Raising a lower bound a few operators at a time: one C–N σ bond and one N–H σ bond of formamidine with the three bonds at N1 each 24° out of plane

Formamidine (CH₄N₂, SMILES NC=N, with its heavy atoms numbered from the left), with the three bonds at N1 each 24° out of plane. Bond lengths in Å: N1–C 1.36; N1–H4 1.01. We keep 4 electrons in 4 localized RHF/cc-pVDZ orbitals, and freeze the other 20. Filled in the mean field: 1 = σ(N1–C), 2 = σ(N1–H4). Empty: 3 = σ*(N1–H4), 4 = σ*(N1–C).

Let a_p and b_p remove an up and a down electron from orbital p, and E_pq = a_p†a_q + b_p†b_q. Then H = Σ h_pq E_pq + ½ Σ (pq|rs) (E_pq E_rs − δ_qr E_ps) is defined by these rounded integrals, with h_pq = h_qp and (pq|rs) = (qp|rs) = (rs|pq). Any others are set to zero. That can drop small repulsion integrals, apart from their mean field, which we add to h. With that and the rounding, this H is only a model of the active space. Energies are in millihartree.
h11 = −2715, h22 = −2546, h33 = −1520, h44 = −1426, h12 = −230, h13 = −54, h14 = −242, h23 = −263, h24 = −62, h34 = −19
(11|11) = 804, (11|22) = 496, (11|33) = 467, (11|44) = 703, (22|22) = 763, (22|33) = 675, (22|44) = 470, (33|33) = 660, (33|44) = 446, (44|44) = 678
(12|12) = 25, (13|13) = 20, (14|14) = 164, (23|23) = 167, (24|24) = 20, (34|34) = 19
(11|12) = 21, (11|13) = 7, (11|14) = 41, (11|23) = 119, (11|24) = 29, (11|34) = −2, (22|12) = 37, (22|13) = 27, (22|14) = 109, (22|23) = 44, (22|24) = 13, (22|34) = 3, (33|12) = 22, (33|13) = 18, (33|14) = 107, (33|23) = 12, (33|24) = 5, (33|34) = −4, (44|12) = 13, (44|13) = 3, (44|14) = 14, (44|23) = 116, (44|24) = 21, (44|34) = −7
(12|13) = 19, (12|14) = 10, (12|23) = 6, (12|24) = 18, (12|34) = 17, (13|23) = −4, (13|24) = 15, (13|34) = 17, (14|23) = 56, (14|24) = −5, (14|34) = −5, (23|24) = 3, (23|34) = −7, (24|34) = 17

E₀ is the lowest energy of this finite-basis H for 4 electrons with total spin 0. ⟨H⟩ is linear in the moments γ_pq = ⟨E_pq⟩ and Γ(pq|rs) = ⟨E_pq E_rs⟩ − δ_qr γ_ps, the spin-free one- and two-electron reduced density matrices (RDMs). As H is real, we can take the state to be real, with γ_pq = γ_qp and Γ(pq|rs) = Γ(rs|pq) = Γ(qp|sr). Minimizing ⟨H⟩ over all values of the moments that meet a chosen set of necessary conditions is a semidefinite program, and gives a lower bound (the variational 2-RDM method, or bootstrap).

Our operators are the excitations E_pq, the triplet excitations M_pq = √6 b_p†a_q, the singlet pairs S_pq = b_q a_p + b_p a_q, the triplet pairs T_pq = √6 a_q a_p, the hole pairs S† and T†, and c_p = √2 a_p and c†. The square roots only clear fractions. Averaging a state over all directions of its spin leaves γ and Γ unchanged, so we always do so, for trial states too. Then γ and Γ determine the averages of our operators' products. Normal ordering gives
⟨E_pq†E_rs⟩ = δ_pr γ_qs + Γ(qp|rs)
⟨M_pq†M_rs⟩ = 3δ_pr γ_qs − Γ(qp|rs) − 2Γ(qs|rp)
⟨S_pq†S_rs⟩ = Γ(pr|qs) + Γ(ps|qr)
⟨T_pq†T_rs⟩ = Γ(pr|qs) − Γ(ps|qr)
For holes, add 2δ_pq w_rs + 2δ_rs w_pq − δ_ps w_rq − δ_rq w_ps to each Γ(pq|rs), where w = δ − γ.

The N-representability conditions that we impose are:
- Sum rules, two for the number of electrons and one for the total spin: Σ γ_pp = 4, Σ_r Γ(pq|rr) = 3γ_pq and Σ_r Γ(pr|rq) = 0.
- Box bounds: 0 ≤ γ_pp ≤ 2, 0 ≤ Γ(pp|qq) ≤ 4, and any other γ is within ±1 and Γ within ±2.
- ⟨A†A⟩ ≥ 0 for each single operator A above.
- The square O†O has ⟨O†O⟩ ≥ 0 for every real combination O of the operators in a chosen basis, so that their moment matrix ⟨A†B⟩ is positive semidefinite. It has a block for each type of operator, and the constant 1 counts as type E. Complete blocks give the P (S, T), Q (S†, T†) and G (E, M) conditions.

This H is small enough to diagonalize, so we do that first. To make a trial state, we take the main kets of the exact lowest state, and optimize and round their amplitudes. This trial state, which we don't normalize, gives an upper bound. In its kets, pq creates the singlet pair a_p†b_q† + a_q†b_p†, and pp creates a_p†b_p†.
ψ = 500|11 22⟩ − 45|11 33⟩ − 34|22 44⟩ − 6|14 23⟩ − 5|12 33⟩ + 5|12 34⟩ − 4|11 44⟩ − 4|12 44⟩ − 4|22 33⟩ + 4|33 44⟩
Its energy is U ≈ −7051.476, and its correlation energy, counted from its first ket, is 30. The orbitals hold 1.99, 1.98, 0.02 and 0.01 electrons. By the gap we mean U minus the lower bound, and by a gain or loss a rise or fall of the lower bound. We also solve with complete blocks beforehand, and use that bound and E₀ to judge our progress and decide when to stop.

We start from 41 operators, and add 4 by a quick search that, after each solve, takes the candidate with the highest estimated gain per operator. That gives this basis:
Complete blocks: c, c†
Block E: 1, E11, E14, E22, E23, E32, E33, E41, E44
Block M: all but M12, M31, M42 and M43
Block S: all but S12, S13, S24 and S34
Block S†: all but S12†, S13†, S24† and S34†
Block T: T14, T23
Block T†: T14†, T23†
The bound is then −7082.9.

At each step we look for single operators or small groups that would rule out the current minimizer, and shortlist them, mainly by cheap estimates that use ψ. We try each candidate by solving again, and keep the one that raises the bound most per operator. Those that we show or work through are picked afterwards: the winner, and a sample that favours large gains and violations. Choices are made before rounding, and ties or very near ties are broken arbitrarily. Gains, losses and computed bounds follow from the rounded gaps, so a very small gain or loss shows as zero. Moments, matrix entries, weights and other diagnostics are each rounded from unrounded values, so they can disagree in the last digits, or show as zero when small. Numbers are computed in floating point unless they are called proved. Proved bounds are rounded outwards, and the windows between them come from the printed numbers, as do percentages. By the minimizer we mean the optimal moments, taken near their analytic centre if they aren't unique.

The dual solution is a certificate: it writes ⟨H⟩ as the bound plus nonnegative terms, such as weighted squares. A term's slack is its value in ψ, so the slacks add up to the gap and show where the bound, or ψ, falls short. In a tight certificate, an operator's square can therefore have a large weight only if the operator nearly annihilates ψ. A certificate's split into squares isn't unique, so squares that we quote in different places can come from different splits. If a square averages to −v at the minimizer, forcing it up to zero should raise the bound by about kv²/2, where k is its stiffness. A new operator often gains more than that, since it allows other squares too. One extra solve gives the stiffness of every square: 1/k = gᵀ(∇²Φ)⁻¹g, where g is the gradient of that average with respect to the independent moments, and Φ = −μ Σ log det is the interior-point solver's barrier, summed over the blocks and scalar inequalities, at the central path's point with μ = gap/200.

Step 1. The gap is 31.4. We try 28 candidates, and show 8.
Terms with most slack, taking at most one from each block: the square of M34 − 0.59 M21 − 0.43 M14 + 0.38 M13 + … with weight 43 has 10; the square of c2† + 0.55 c1† + 0.12 c4† + … with weight 144 has 7; the square of c4 − 0.12 c2 − 0.04 c3 with weight 128 has 5.
(a) The minimizer has Γ(24|33) = 0.90 (0.00 in ψ; coefficient 10 in ⟨H⟩, counting every term with this moment), Γ(22|33) = 0.00, Γ(23|32) = 0.00, Γ(23|34) = −0.45, Γ(33|44) = 0.00 and Γ(34|43) = 0.00. For O = S23 − S34,
⟨O†O⟩ = [Γ(22|33) + Γ(23|32)] + [Γ(33|44) + Γ(34|43)] − 2[Γ(23|34) + Γ(24|33)] = 0.00 + 0.00 − 0.90 = −0.90, against 0.005 in ψ.
Adding S34 would give the enlarged matrix the lowest eigenvalue −0.44, whose eigenvector's square has stiffness 330, which suggests a gain of 32, except that a gain can't exceed the gap. It gains 19.1.
(b) The minimizer has Γ(24|33) = 0.90 (0.00 in ψ; coefficient 10 in ⟨H⟩) and Γ(23|34) = −0.45 (0.00 in ψ; coefficient −14 in ⟨H⟩). For A = T23† and B = T34†,
⟨A†A⟩ = 6 − 3γ22 − 3γ33 + Γ(22|33) − Γ(23|32) = 0.00
⟨A†B⟩ = 3γ24 + Γ(23|34) − Γ(24|33) = −0.65, ⟨B†B⟩ = 6 − 3γ33 − 3γ44 + Γ(33|44) − Γ(34|43) = 5.82
So O = A + 0.1B has ⟨O†O⟩ = −0.072, against 0.060 in ψ.
Adding T34† would give eigenvalue −0.078 and stiffness 820, so we expect 2.5. It gains 5.3.
(c) The minimizer has γ24 = 0.23 (0.00 in ψ; coefficient −124 in ⟨H⟩) and Γ(11|24) = −0.43 (0.00 in ψ; coefficient 58 in ⟨H⟩). For A = T12† and B = T14†,
⟨A†A⟩ = 6 − 3γ11 − 3γ22 + Γ(11|22) − Γ(12|21) = 0.01
⟨A†B⟩ = −3γ24 + Γ(11|24) − Γ(12|41) = −1.35, ⟨B†B⟩ = 6 − 3γ11 − 3γ44 + Γ(11|44) − Γ(14|41) = 0
So O = A + B has ⟨O†O⟩ = −2.7, against less than 0.01 in ψ.
Adding T12† would give eigenvalue −1.3 and stiffness 36, so we expect 30. It gains 19.6.
Gains from other candidates: E24 → 18.8; M12 → 24.8; M43 → 20.8; S12 → 4.1; T34 → 19.6.
We keep M12, which moves an electron from σ(N1–H4) to σ(N1–C) and flips its spin. Since M12 puts an electron into the nearly full σ(N1–C), it nearly annihilates ψ, and its square averages to only 0.029 there. The new certificate has M12 in the square of M22 + 0.97 M12 + 0.67 M33 − 0.29 M14 + …, with weight 38, and its cross terms with M12 supply −64 of the coefficient −124 of γ24 in ⟨H⟩.

Step 2. The gap is 6.58. We try 33 candidates, and show 8.
Terms with most slack: the square of M14 + 0.6 M12 − 0.5 M13 + 0.42 M24 + … with weight 38 has 1.6; the square of E14 + 0.84 E23 + 0.78 E22 − 1.55 + … with weight 240 has 0.6; the square of S22† + 0.85 S11† + 0.23 S14† + 0.15 S23† + … with weight 58 has 0.36.
(a) The minimizer has Γ(14|34) = 0.078 (0.00 in ψ; coefficient −10 in ⟨H⟩), γ33 = 0.02, γ44 = 0.02, Γ(14|41) = 0.00 and Γ(34|43) = 0.00. For O = E14 − E43,
⟨O†O⟩ = [γ44 + Γ(14|41)] + [γ33 + Γ(34|43)] − 2Γ(14|34) = 0.020 + 0.020 − 0.156 = −0.116, against 0.030 in ψ.
Adding E43 would give eigenvalue −0.067 and stiffness 350, so we expect 0.79. It gains 0.71.
(b) The minimizer has Γ(11|44) = 0.00 and Γ(33|44) = 0.01. For O = M14 + M43,
⟨O†O⟩ = [3γ44 − 2Γ(11|44) − Γ(14|41)] + [3γ33 − 2Γ(33|44) − Γ(34|43)] − 6Γ(14|34) = 0.06 + 0.04 − 0.47 = −0.37, against 0.079 in ψ.
Adding M43 would give eigenvalue −0.20 and stiffness 38, so we expect 0.76. It gains 0.62.
(c) The minimizer has Γ(12|34) = −0.027 (−0.010 in ψ; coefficient 34 in ⟨H⟩) and Γ(14|24) = 0.08 (0.02 in ψ; coefficient −10 in ⟨H⟩). For A = M13, B = M14, C = M23 and D = M42,
⟨A†A⟩ = 3γ33 − 2Γ(11|33) − Γ(13|31) = 0.016
⟨A†B⟩ = 3γ34 − 2Γ(11|34) − Γ(13|41) = −0.004, ⟨B†B⟩ = 3γ44 − 2Γ(11|44) − Γ(14|41) = 0.042
⟨A†C⟩ = −2Γ(12|33) − Γ(13|32) = −0.016, ⟨B†C⟩ = −2Γ(12|34) − Γ(14|32) = 0.038, ⟨C†C⟩ = 3γ33 − 2Γ(22|33) − Γ(23|32) = 0.064
⟨A†D⟩ = −Γ(13|24) − 2Γ(14|23) = 0.26, ⟨B†D⟩ = −3Γ(14|24) = −0.23, ⟨C†D⟩ = −3Γ(23|24) = 0.18, ⟨D†D⟩ = 3γ22 − 2Γ(22|44) − Γ(24|42) = 5.90
So O = A − 0.8B + 0.8C − 0.1D has ⟨O†O⟩ = −0.043, against 0.061 in ψ.
Adding M42 would give eigenvalue −0.033 and stiffness 2000, so we expect 1.1. It gains 1.44.
Gains from other candidates: E21 → 0.50; S12 → 1.09; S13 → 0.65; S12† and S13† → 1.39; S12†, S13† and S34† → 2.48.
We keep M42, which moves an electron from σ(N1–H4) to σ*(N1–C) and flips its spin.

Step 3. The gap is 5.14. We try 30 candidates, and show 10.
(a) The minimizer has γ33 = 0.022 (0.018 in ψ) and γ12 = 0.007 (0.003 in ψ; coefficient −460 in ⟨H⟩). For A = T14†, B = T23† and C = T13†,
⟨A†A⟩ = 6 − 3γ11 − 3γ44 + Γ(11|44) − Γ(14|41) = 0.002
⟨A†B⟩ = Γ(12|43) − Γ(13|42) = 0.0012, ⟨B†B⟩ = 6 − 3γ22 − 3γ33 + Γ(22|33) − Γ(23|32) = 0.001
⟨A†C⟩ = −3γ34 + Γ(11|34) − Γ(13|41) = 0.008, ⟨B†C⟩ = −3γ12 + Γ(12|33) − Γ(13|32) = −0.007, ⟨C†C⟩ = 6 − 3γ11 − 3γ33 + Γ(11|33) − Γ(13|31) = 0.028
So O = A − B − 0.5C has ⟨O†O⟩ = −0.0074, against 0.0071 in ψ.
Adding T13† would give eigenvalue −0.0038 and stiffness 6900, so we expect 0.05. It gains 0.06.
(b) The minimizer has Γ(13|13) = −0.07 (−0.02 in ψ; coefficient 20 in ⟨H⟩) and Γ(13|24) = −0.06 (0.00 in ψ; coefficient 30 in ⟨H⟩). For A = M13, B = M24, C = M31 and D = M42,
⟨A†A⟩ = 3γ33 − 2Γ(11|33) − Γ(13|31) = 0.016
⟨A†B⟩ = −2Γ(12|43) − Γ(13|42) = 0.0011, ⟨B†B⟩ = 3γ44 − 2Γ(22|44) − Γ(24|42) = 0.016
⟨A†C⟩ = −3Γ(13|13) = 0.205, ⟨B†C⟩ = −Γ(13|24) − 2Γ(14|23) = 0.233, ⟨C†C⟩ = 3γ11 − 2Γ(11|33) − Γ(13|31) = 5.91
⟨A†D⟩ = −Γ(13|24) − 2Γ(14|23) = 0.23, ⟨B†D⟩ = −3Γ(24|24) = 0.18, ⟨C†D⟩ = −2Γ(12|43) − Γ(13|42) = 0.00, ⟨D†D⟩ = 3γ22 − 2Γ(22|44) − Γ(24|42) = 5.91
So O = A + B − 0.1C − 0.07D has ⟨O†O⟩ = −0.023, against 0.040 in ψ.
Adding M31 would give eigenvalue −0.025 and stiffness 2700, so we expect 0.84. It gains 0.91.
Gains from other candidates: E31 → 0.53; M43 → 0.42; S12 → 0.43; S13 → 0.46; S13† → 0.34; T13 → 0.07; T24 → 0.06; T13† and T24† → 0.72.
We keep M31, which moves an electron from σ(N1–C) to σ*(N1–H4) and flips its spin.

Step 4. The gap is 4.23. We try 29 candidates, and show 7.
Terms with most slack: the square of M23 − 0.88 M12 − 0.77 M21 + 0.71 M14 + … with weight 26 has 1.4; the square of E22 + 0.99 E33 + 0.43 E14 − 2 + … with weight 500 has 0.44.
(a) The minimizer has Γ(14|34) = 0.063 (0.00 in ψ; coefficient −10 in ⟨H⟩), γ33 = 0.02, γ44 = 0.01, Γ(11|44) = 0.00, Γ(14|41) = 0.00, Γ(33|44) = 0.01 and Γ(34|43) = 0.00. For O = M14 + M43,
⟨O†O⟩ = [3γ44 − 2Γ(11|44) − Γ(14|41)] + [3γ33 − 2Γ(33|44) − Γ(34|43)] − 6Γ(14|34) = 0.03 + 0.04 − 0.38 = −0.31, against 0.079 in ψ.
Adding M43 would give eigenvalue −0.17 and stiffness 40, so we expect 0.58. It gains 0.65.
(b) The minimizer has γ33 = 0.0208 (0.0180 in ψ) and γ12 = 0.0066 (0.0031 in ψ; coefficient −460 in ⟨H⟩). For A = T23†, B = T12† and C = T13†,
⟨A†A⟩ = 6 − 3γ22 − 3γ33 + Γ(22|33) − Γ(23|32) = 0.0017
⟨A†B⟩ = 3γ13 + Γ(12|23) − Γ(13|22) = 0.0059, ⟨B†B⟩ = 6 − 3γ11 − 3γ22 + Γ(11|22) − Γ(12|21) = 0.018
⟨A†C⟩ = −3γ12 + Γ(12|33) − Γ(13|32) = −0.0090, ⟨B†C⟩ = −3γ23 + Γ(11|23) − Γ(12|31) = −0.002, ⟨C†C⟩ = 6 − 3γ11 − 3γ33 + Γ(11|33) − Γ(13|31) = 0.022
So O = A − 0.3B + 0.3C has ⟨O†O⟩ = −0.0033, against 0.0021 in ψ.
Adding T12† and T13† would give eigenvalue −0.0042 and stiffness 7400, so we expect 0.07. They gain 0.16, and separately they gain 0.00 and 0.06.
Gains from other candidates: E43 → 0.58; S13 → 0.60; S34 → 0.33; S13† → 0.30; T24 and T34 → 0.16.
We keep M43, which moves an electron from σ*(N1–H4) to σ*(N1–C) and flips its spin. Since M43 takes an electron from the nearly empty σ*(N1–H4), it nearly annihilates ψ, and its square averages to only 0.050 there. The new certificate has M43 in the square of M12 + 0.74 M23 + 0.72 M21 + 0.4 M43 + …, with weight 15.

Step 5. The gap is 3.58. We try 30 candidates, and show 10.
Slack in each block or other part of the certificate, leaving out any that rounds to zero: E 0.72, M 2.47, S 0.10, S† 0.29.
The off-diagonal moments that lower the minimizer's energy most, relative to ψ, are Γ(11|23) = −0.008 (0.000 in ψ; coefficient 238 in ⟨H⟩), Γ(14|14) = −0.147 (−0.135 in ψ; coefficient 164 in ⟨H⟩), γ12 = 0.007 (0.003 in ψ; coefficient −460 in ⟨H⟩) and Γ(13|24) = −0.05 (0.00 in ψ; coefficient 30 in ⟨H⟩).
add | lowest eigenvector of the enlarged matrix | eigenvalue −v | eigenvector's square in ψ | k | kv²/2 | gain
E12 | 0.5 E22 − 0.5 E11 − 0.5 E44 + 0.4 E12 + … | −0.0017 | 0.0018 | 49000 | 0.07 | 0.16
E12, E21 | 0.5 E12 + 0.4 E22 − 0.4 E11 − 0.4 E21 + … | −0.0040 | 0.0031 | 140000 | 1.1 | 1.13
E12, E21, E43 | 0.7 E12 + 0.5 E43 + 0.2 E22 − 0.2 E11 + … | −0.012 | 0.0037 | 14000 | 1.0 | 1.61
E12, E43 | 0.7 E12 + 0.6 E43 + 0.2 E22 − 0.2 E11 + … | −0.011 | 0.0039 | 13000 | 0.79 | 0.86
E34 | 0.5 E11 − 0.5 E22 − 0.5 E33 − 0.3 E34 + … | −0.0011 | 0.0017 | 24000 | 0.01 | 0.05
S12 | 0.7 S44 + 0.7 S33 − 0.09 S23 − 0.05 S12 + … | −0.0042 | 0.0028 | 13000 | 0.11 | 0.08
S13 | 0.8 S23 + 0.4 S14 − 0.3 S13 − 0.2 S33 + … | −0.0010 | 0.0022 | 65000 | 0.03 | 0.06
S24 | 0.9 S14 − 0.4 S24 + 0.2 S23 + 0.06 S33 + … | −0.00062 | 0.0023 | 50000 | 0.01 | 0.01
T13†, T24† | 0.6 T23† + 0.6 T13† + 0.4 T24† + 0.2 T14† | −0.010 | 0.0080 | 9200 | 0.46 | 0.97
T24† | 0.9 T14† + 0.4 T23† + 0.2 T24† | −0.0025 | 0.0016 | 24000 | 0.08 | 0.07
We keep E12 and E21.

Step 6. The gap is 2.446. We try 27 candidates, and show 8.
Off the diagonal, the energy is lowered most by Γ(11|23) = −0.010 (0.000 in ψ; coefficient 238 in ⟨H⟩), Γ(13|24) = −0.04 (0.00 in ψ; coefficient 30 in ⟨H⟩) and Γ(14|23) = −0.078 (−0.068 in ψ; coefficient 112 in ⟨H⟩).
add | eigenvector | −v | in ψ | k | kv²/2 | gain
E34 | 0.7 E34 + 0.6 E21 − 0.2 E12 + 0.03 E22 + … | −0.010 | 0.0050 | 9000 | 0.45 | 0.400
E43 | 0.7 E12 + 0.6 E43 − 0.2 E21 + 0.1 E22 + … | −0.010 | 0.0042 | 9800 | 0.49 | 0.473
S12 | 0.8 S44 + 0.6 S33 + 0.07 S22 − 0.02 S12 + … | −0.00077 | 0.0015 | 25000 | 0.007 | 0.011
S13 | 0.7 S23 + 0.7 S14 − 0.2 S13 + 0.04 S33 + … | −0.00041 | 0.0016 | 110000 | 0.009 | 0.025
S12†, S34† | 0.8 S12† + 0.5 S22† + 0.2 S23† + 0.08 S14† + … | −0.0016 | 0.0030 | 28000 | 0.036 | 0.083
S34† | 0.8 S22† + 0.5 S11† + 0.09 S33† + 0.019 S34† + … | −0.00065 | 0.0022 | 74000 | 0.016 | 0.025
T13 | 0.8 T14 + 0.6 T23 − 0.2 T13 | −0.0011 | 0.0011 | 28000 | 0.017 | 0.017
T13, T24 | 0.6 T24 − 0.6 T14 + 0.5 T13 − 0.2 T23 | −0.0059 | 0.010 | 5700 | 0.10 | 0.184
We keep E43, which moves an electron from σ*(N1–H4) to σ*(N1–C).

Step 7. The gap is 1.973. We try 23 candidates, and show 9.
Terms with most slack: the square of E22 + 0.9 E33 + 0.85 E12 − 2 + … with weight 102 has 0.40; the square of M22 + 0.9 M33 + 0.77 M23 − 0.11 M21 + … with weight 114 has 0.30; the square of S23 + S14 + 0.26 S33 + 0.25 S44 + … with weight 33 has 0.11.
add | eigenvector | −v | in ψ | k | kv²/2 | gain
E13 | 0.7 E14 − 0.7 E13 − 0.2 E23 + 0.04 E41 + … | −0.0032 | 0.00022 | 51000 | 0.26 | 0.175
E24 | 0.7 E23 + 0.7 E24 + 0.07 E32 + … | −0.0027 | 0.00037 | 45000 | 0.16 | 0.146
E34 | 0.5 E34 + 0.5 E21 − 0.4 E12 − 0.3 E43 + … | −0.0044 | 0.0018 | 93000 | 0.90 | 0.590
S12 | 0.7 S44 + 0.7 S33 + 0.07 S22 − 0.03 S12 + … | −0.0018 | 0.00079 | 32000 | 0.052 | 0.041
S34 | 0.8 S44 + 0.6 S34 − 0.1 S33 − 0.07 S14 + … | −0.0030 | 0.00082 | 44000 | 0.20 | 0.169
T13 | 0.8 T23 + 0.6 T14 − 0.08 T13 | −0.00015 | 0.00032 | 78000 | 0.001 | 0.003
T13, T24 | 0.8 T23 − 0.3 T24 + 0.3 T14 − 0.3 T13 | −0.0029 | 0.0020 | 25000 | 0.11 | 0.155
T13†, T24† | 0.8 T14† + 0.3 T13† + 0.3 T23† + 0.3 T24† | −0.0029 | 0.0020 | 25000 | 0.11 | 0.155
T24† | 0.8 T14† + 0.6 T23† + 0.08 T24† | −0.00015 | 0.00032 | 78000 | 0.001 | 0.003
We keep E34, which moves an electron from σ*(N1–C) to σ*(N1–H4).

Step 8. The gap is 1.383. We try 25 candidates, and show 10.
Slack by part: single operators 0.01, E 0.59, M 0.54, S 0.19, S† 0.02, T 0.01, T† 0.02.
Terms with most slack: the square of E22 + 0.97 E33 + 0.37 E12 − 2 + … with weight 420 has 0.26; the square of M22 + 0.84 M33 + 0.57 M23 + 0.16 M11 + … with weight 123 has 0.25; the square of S23 + S14 + 0.25 S44 + 0.22 S33 + … with weight 47 has 0.15.
(a) The minimizer has γ34 = −0.0030 (−0.0011 in ψ; coefficient −38 in ⟨H⟩) and Γ(24|42) = −0.0118 (−0.0107 in ψ; coefficient 20 in ⟨H⟩). For A = E24, B = E23 and C = E32,
⟨A†A⟩ = γ44 + Γ(24|42) = 0
⟨A†B⟩ = γ34 + Γ(23|42) = −0.0023, ⟨B†B⟩ = γ33 + Γ(23|32) = 0.0196
⟨A†C⟩ = Γ(23|24) = −0.002, ⟨B†C⟩ = Γ(23|23) = −0.181, ⟨C†C⟩ = γ22 + Γ(23|32) = 1.98
So O = A + 0.6B + 0.05C has ⟨O†O⟩ = −0.0018, against 0.00072 in ψ.
Adding E24 would give eigenvalue −0.0021 and stiffness 30000, so we expect 0.066. It gains 0.080.
(b) The minimizer has γ44 = 0.0118 (0.0111 in ψ). For A = T14† and B = T24†,
⟨A†A⟩ = 6 − 3γ11 − 3γ44 + Γ(11|44) − Γ(14|41) = 0.00070
⟨A†B⟩ = −3γ12 + Γ(12|44) − Γ(14|42) = −0.00664, ⟨B†B⟩ = 6 − 3γ22 − 3γ44 + Γ(22|44) − Γ(24|42) = 0.053
So O = A + 0.13B has ⟨O†O⟩ = −0.00013, against 0.00092 in ψ.
Adding T24† would give eigenvalue −0.00019 and stiffness 140000, so we expect 0.003. It gains 0.006.
(c) The minimizer has Γ(14|23) = −0.079 (−0.068 in ψ; coefficient 112 in ⟨H⟩). For A = S12†, B = S11† and C = S34†,
⟨A†A⟩ = 2 − γ11 − γ22 + Γ(11|22) + Γ(12|21) = 0.00308
⟨A†B⟩ = −2γ12 + 2Γ(11|12) = −0.0040, ⟨B†B⟩ = 4 − 4γ11 + 2Γ(11|11) = 0.021
⟨A†C⟩ = Γ(13|24) + Γ(14|23) = −0.0785, ⟨B†C⟩ = 2Γ(13|14) = 0.014, ⟨C†C⟩ = 2 − γ33 − γ44 + Γ(33|44) + Γ(34|43) = 1.97
So O = A + 0.2B + 0.04C has ⟨O†O⟩ = −0.00058, against 0.00063 in ψ.
Adding S12† and S34† would give eigenvalue −0.00090 and stiffness 53000, so we expect 0.021. They gain 0.039, and separately they gain 0.003 and 0.002.
Gains from other candidates: E31 → 0.066; E42 → 0.066; S12 → 0.052; S24 → 0.007; S34 → 0.064; S13† → 0.003; S24† → 0.005.
We keep E24, which moves an electron from σ*(N1–C) to σ(N1–H4). To see why E24 and E41 go together, note that E24|12 44⟩ = −E41|11 22⟩. These kets have amplitudes −4 and 500 in ψ, so they cancel in E24 − 0.008 E41. Its square averages to 0.00026 in ψ, against 0.00039 for E24 alone. The new certificate has E24 in the square of E24 + 0.25 E23 − 0.2 E14 + 0.27 + …, with weight 95.

Step 9. The gap is 1.303. We try 18 candidates, and show 8.
(a) The minimizer has γ34 = −0.0031 (−0.0011 in ψ; coefficient −38 in ⟨H⟩) and Γ(13|31) = −0.0185 (−0.0176 in ψ; coefficient 20 in ⟨H⟩). For A = E13, B = E14 and C = E41,
⟨A†A⟩ = γ33 + Γ(13|31) = 0.0002
⟨A†B⟩ = γ34 + Γ(13|41) = −0.0031, ⟨B†B⟩ = γ44 + Γ(14|41) = 0.0127
⟨A†C⟩ = Γ(13|14) = −0.001, ⟨B†C⟩ = Γ(14|14) = −0.140, ⟨C†C⟩ = γ11 + Γ(14|41) = 1.99
So O = A + 0.7B + 0.05C has ⟨O†O⟩ = −0.0028, against 0.00076 in ψ.
Adding E13 would give eigenvalue −0.0025 and stiffness 50000, so we expect 0.16. It gains 0.232.
(b) The minimizer has Γ(22|33) = 0.0016 (0.0021 in ψ) and Γ(22|34) = −0.0035 (−0.0011 in ψ; coefficient 6 in ⟨H⟩). For A = T23, B = T13 and C = T24,
⟨A†A⟩ = Γ(22|33) − Γ(23|32) = 0.00072
⟨A†B⟩ = Γ(12|33) − Γ(13|32) = 0.0066, ⟨B†B⟩ = Γ(11|33) − Γ(13|31) = 0.053
⟨A†C⟩ = Γ(22|34) − Γ(23|42) = −0.0055, ⟨B†C⟩ = Γ(12|34) − Γ(14|32) = −0.025, ⟨C†C⟩ = Γ(22|44) − Γ(24|42) = 0.032
So O = A − 0.1B + 0.1C has ⟨O†O⟩ = −0.00035, against 0.0013 in ψ.
Adding T13 and T24 would give eigenvalue −0.00040 and stiffness 140000, so we expect 0.011. They gain 0.013, and separately they gain 0.010 and 0.009.
(c) The minimizer has Γ(22|34) = −0.0035 (−0.0011 in ψ; coefficient 6 in ⟨H⟩) and Γ(23|42) = 0.0020 (0.0006 in ψ; coefficient 6 in ⟨H⟩). For A = T23 and B = T24,
⟨A†A⟩ = Γ(22|33) − Γ(23|32) = 0.00072
⟨A†B⟩ = Γ(22|34) − Γ(23|42) = −0.00553, ⟨B†B⟩ = Γ(22|44) − Γ(24|42) = 0.0321
So O = A + 0.2B has ⟨O†O⟩ = −0.00021, against 0.0021 in ψ.
Adding T24 would give eigenvalue −0.00026 and stiffness 150000, so we expect 0.005. It gains 0.009.
Gains from other candidates: E42 → 0.091; S12 → 0.044; S13 → 0.002; S34 → 0.063; S12† and S34† → 0.038.
We keep E13, which moves an electron from σ*(N1–H4) to σ(N1–C). Note that E13|12 33⟩ = −E32|11 22⟩. These kets have amplitudes −5 and 500 in ψ, so they cancel in E13 − 0.01 E32. Its square averages to 0.00026 in ψ, against 0.00046 for E13 alone. The new certificate has E13 in the square of E13 + 0.88 E24 + 0.36 E14 + 0.09 E22 + …, with weight 89, and its cross terms with E13 supply 17 of the coefficient 54 of Γ(13|22) in ⟨H⟩.

With 10 operators added, the bound is −7052.547 and the gap is 1.071. We stop here, because little is left to gain in this way.

To judge what completing one block would gain, we can add up kv²/2 over the negative eigenvectors that it would have at the last minimizer:
block | lowest eigenvalue | Σ kv²/2 | gain
E | −0.00071 | 0.17 | 0.220
S | −0.0015 | 0.083 | 0.073
S† | −0.0012 | 0.026 | 0.028
T | −0.00029 | 0.011 | 0.020
T† | −0.00029 | 0.011 | 0.020
Completing every block, which gives all of P, Q and G, would leave a gap of 0.799. Adding the T1 and T2 conditions as well, ⟨O†O + OO†⟩ ≥ 0 for every cubic O, would leave 0.045.

A cheaper search takes the candidate with the highest score per operator at each step, without trying the others. Let −v be the lowest eigenvalue that the candidate's block would have at the minimizer, and s the average in ψ of that eigenvector's square. To offset the factors √6, we divide the violations in blocks M, T and T† by 3 before comparing them. From the same start, each score picks up to 10 operators, and stops sooner if it finds no candidate that fits. These are its picks, and the gap after each:
By the violation v: E24 → 12.61; S13† → 10.31; S12 → 5.69; S13 → 5.09; S34 → 4.33; M12 → 3.62; E21 and E34 → 2.420; E12 and E43 → 1.288.
By the relative violation v/(v + s): T34 → 11.83; S13† → 10.56; M12 → 6.00; S13 → 5.75; S34 → 5.17; T13 → 5.11; T24 → 3.77; E24 → 3.62; S12 → 2.565; E13 → 2.545.
By their product v²/(v + s): E24 → 12.61; S13† → 10.31; S12 → 5.69; S13 → 5.09; S34 → 4.33; E21 and E34 → 2.440; E12 and E43 → 1.346; E13 → 1.197.
By the estimate kv²/2, capped at gap × v/(v + s): T34 → 11.83; E21 → 8.28; E34 → 5.56; S12 → 3.85; T24 → 3.20; S34 → 2.652; S13 → 2.457; E12 and E43 → 1.449; E24 → 1.335.
The search above left 1.071 after 10 operators.

The sum-of-squares certificate for the conditions that we chose, rounded to rational numbers and verified in exact arithmetic, proves E₀ ≥ −7052.547. These are some of its main squares:
weight | operator | slack
587 | E14 + 0.14 E23 + 0.12 E22 − 0.23 + … | 0.13
452 | E23 + 0.09 E32 + 0.09 E24 − 0.04 E13 + … | 0.16
436 | E22 + 0.96 E33 + 0.41 E12 − 2 + … | 0.31
127 | M14 + 0.24 M23 − 0.15 M33 − 0.13 M22 + … | 0.05
88 | M23 + 0.6 M33 + 0.51 M22 + 0.11 M24 + … | 0.08
37 | S11† + 0.98 S22† + 0.23 S23† + 0.22 S14† + … | 0.02
Note that E23|11 33⟩ = E32|11 22⟩. These kets have amplitudes −45 and 500 in ψ, so they cancel in E23 + 0.09 E32. Its square averages to 0.0025 in ψ, against 0.019 for E23 alone.

With the trial state, we have proved −7052.547 ≤ E₀ ≤ −7051.475, a window of 1.072, or 3.6% of ψ's correlation energy. Our earlier diagonalization gave E₀ ≈ −7051.521, so the lower bound is off by 1.026 and the upper by 0.046.